The number of promoted electrons in cyclic P₃⁺ from energy bounds alone

P₃⁺ is an equilateral triangle in the yz plane with a vertex on the z axis. It has P–P = 2.12 Å. Ĥ is the Coulomb Hamiltonian of 8 electrons (36 more are frozen) in 9 orbitals: 5a₁′² 2a₂″² 6e′⁴ of Hartree–Fock (RHF) in cc-pVDZ, and the 5 virtual combinations closest to the STO-3G space. Its rounded integrals define a finite-basis problem, not the continuum one. Energies are in mEh, with totals counted from E(RHF) = −1021.938 Eh. The Fock levels are 5a₁′ −667, 2a₂″ −635, 6e′ −610, 2e″ −145, 2a₂′ −15 and 7e′ 101. Percentages are uncertified weights of vectors in excitations i → a of the RHF determinant (only the largest are listed).

ψ is the lowest of 1374 ¹A₁ states (in C₂v), and A is the number of promoted electrons, the total occupation of the orbitals that RHF leaves empty. Operators are projected on these states. Enclose ⟨A⟩ in ψ from the concavity of the lowest energy of Ĥ + λA, using a sharp floor under the second level and these trial states, found anew at each λ in fixed orbitals: configuration interaction truncated by excitation rank. Bounds are rounded outwards. Widths are taken from the printed bounds; other table entries, intermediate steps and diagnostics use unrounded values.

As exceptions, the worked example's bounds on ⟨A⟩, its δ, each λ* and ratios quoted in the text come from the printed numbers. The Ritz bound U is rounded up, and Temple's L down.

The RHF value is 0. A's spectrum lies between A₋ = 0 and A₊ = 8. With ψ as a trial state, the lowest ¹A₁ level of Ĥ + λA obeys E₀(λ) ≤ E₀(0) + λ⟨A⟩. So ⟨A⟩ is enclosed by a Ritz bound U ≥ E₀(0) and Temple's L = E − σ²/(β − E) ≤ E₀(±λ), where E and σ are a trial state's mean energy and spread. β is the second level (at λ = 0, 71% 2a₂″ → 2e″) rounded down, and is proved by an untimed Cholesky factorization after lifting the lowest state. λ is in mEh.

CISDT (277 functions) has U = −78.9. At λ = 500, L = −40.71 − 47.866²/(709 + 40.71) ≈ −43.8, so ⟨A⟩ ≥ (−43.8 + 78.9)/500 ≈ 0.07. At λ = −100, L = −98.03 − 102.52²/(37 + 98.03) ≈ −175.9, so ⟨A⟩ ≤ (−78.9 + 175.9)/100 ≈ 0.97.
λ | E | σ | β | L | ⟨A⟩
−500 | −984.0 | 128 | −1548 | none | –
−200 | −135.4 | 149 | −169 | none | –
−100 | −98.0 | 103 | 37 | −175.9 | ≤ 0.97
−50 | −87.4 | 93.6 | 103 | −133.5 | ≤ 1.10
−20 | −82.1 | 89.0 | 141 | −117.7 | ≤ 1.94
0 | −79.0 | 86.2 | 165 | −109.5 | –
100 | −66.4 | 74.4 | 280 | −82.4 | ≥ −0.04
200 | −57.3 | 65.4 | 391 | −66.9 | ≥ 0.06
500 | −40.7 | 47.9 | 709 | −43.8 | ≥ 0.07
1000 | −27.5 | 33.0 | 1222 | −28.4 | ≥ 0.05

Summed over excited states, the uncertified curvature −E₀″(0) is χ = 2×0.119²/431 (70% 6e′ → 7e′) + 2×0.168²/916 (23% 5a₁′ 6e′ → 7e′²) + 2×0.213²/1096 (12% 5a₁′ 2a₂″ 6e′² → 2e″³ 7e′) + 2×0.186²/1098 (14% 5a₁′ 2a₂″ 6e′ → 2e″ 2a₂′ 7e′) + … ≈ 0.000819. If the uncertainty δ = U − L(0) = 30.6 and χ stayed constant, ±λ would give a width of 2δ/λ + χλ, which is least, 0.45, at λ* = √(61.2/0.000819) ≈ 270. At the two best λ, though, E − L is 3.1 and 78. Of the actual 0.90, rounding aside, about 78% comes from the errors of L, 17% from curvature and the rest from the error of U. Upper bounds E cannot replace L: doing so at λ = ±50 would claim [0.1374, 0.1683], and miss the true 0.1769.

For each trial space, trying round λ in a range set by λ*, the excitation gap and A's spread, and with the width in units of 0.177, the distance from RHF's 0 to the uncertified true 0.177:
trial | dimension | ms each | δ | λ* | best λ tried | lower | upper | width
RHF | 1 | <0.1 | 510 | 1100 | 1000, −50 | A₋ | A₊ | 45
CISD | 67 | 0.4 | 50 | 350 | 500, −100 | 0.0 | 1.5 | 8.5
CISDT | 277 | 3 | 31 | 270 | 500, −100 | 0.07 | 0.97 | 5.1
CISDTQ | 720 | 38 | 2.9 | 84 | 100, −50 | 0.13 | 0.31 | 1.0
CISDTQ5 | 1119 | 150 | 0.60 | 38 | ±50 | 0.151 | 0.223 | 0.41
CISDTQ56 | 1328 | 240 | 0.019 | 6.8 | ±5 | 0.171 | 0.184 | 0.073

From CISDT to CISDTQ56, δ shrinks 1600-fold and the width 69-fold. Every other configuration has A ≥ 1, so the RHF determinant has a weight of at least 0.816 in ψ. The largest changes of occupation from RHF are 2a₂″ −0.069, 6e′ −0.077, 2e″ +0.082, 2a₂′ +0.047 and 7e′ +0.047 (uncertified).

Varying P–P, with new orbitals but λ kept near its best value above, CISDTQ56 gives:
P–P | RHF value | β − U | δ | λ | lower | upper
1.80 Å | 0 | 363 | 0.0018 | ±5 | 0.1009 | 0.1039
2.12 Å | 0 | 248 | 0.019 | ±5 | 0.171 | 0.184
2.50 Å | 0 | 155 | 0.29 | ±20 | 0.316 | 0.389

So ⟨A⟩ rises at each step from 1.80 Å to 2.50 Å.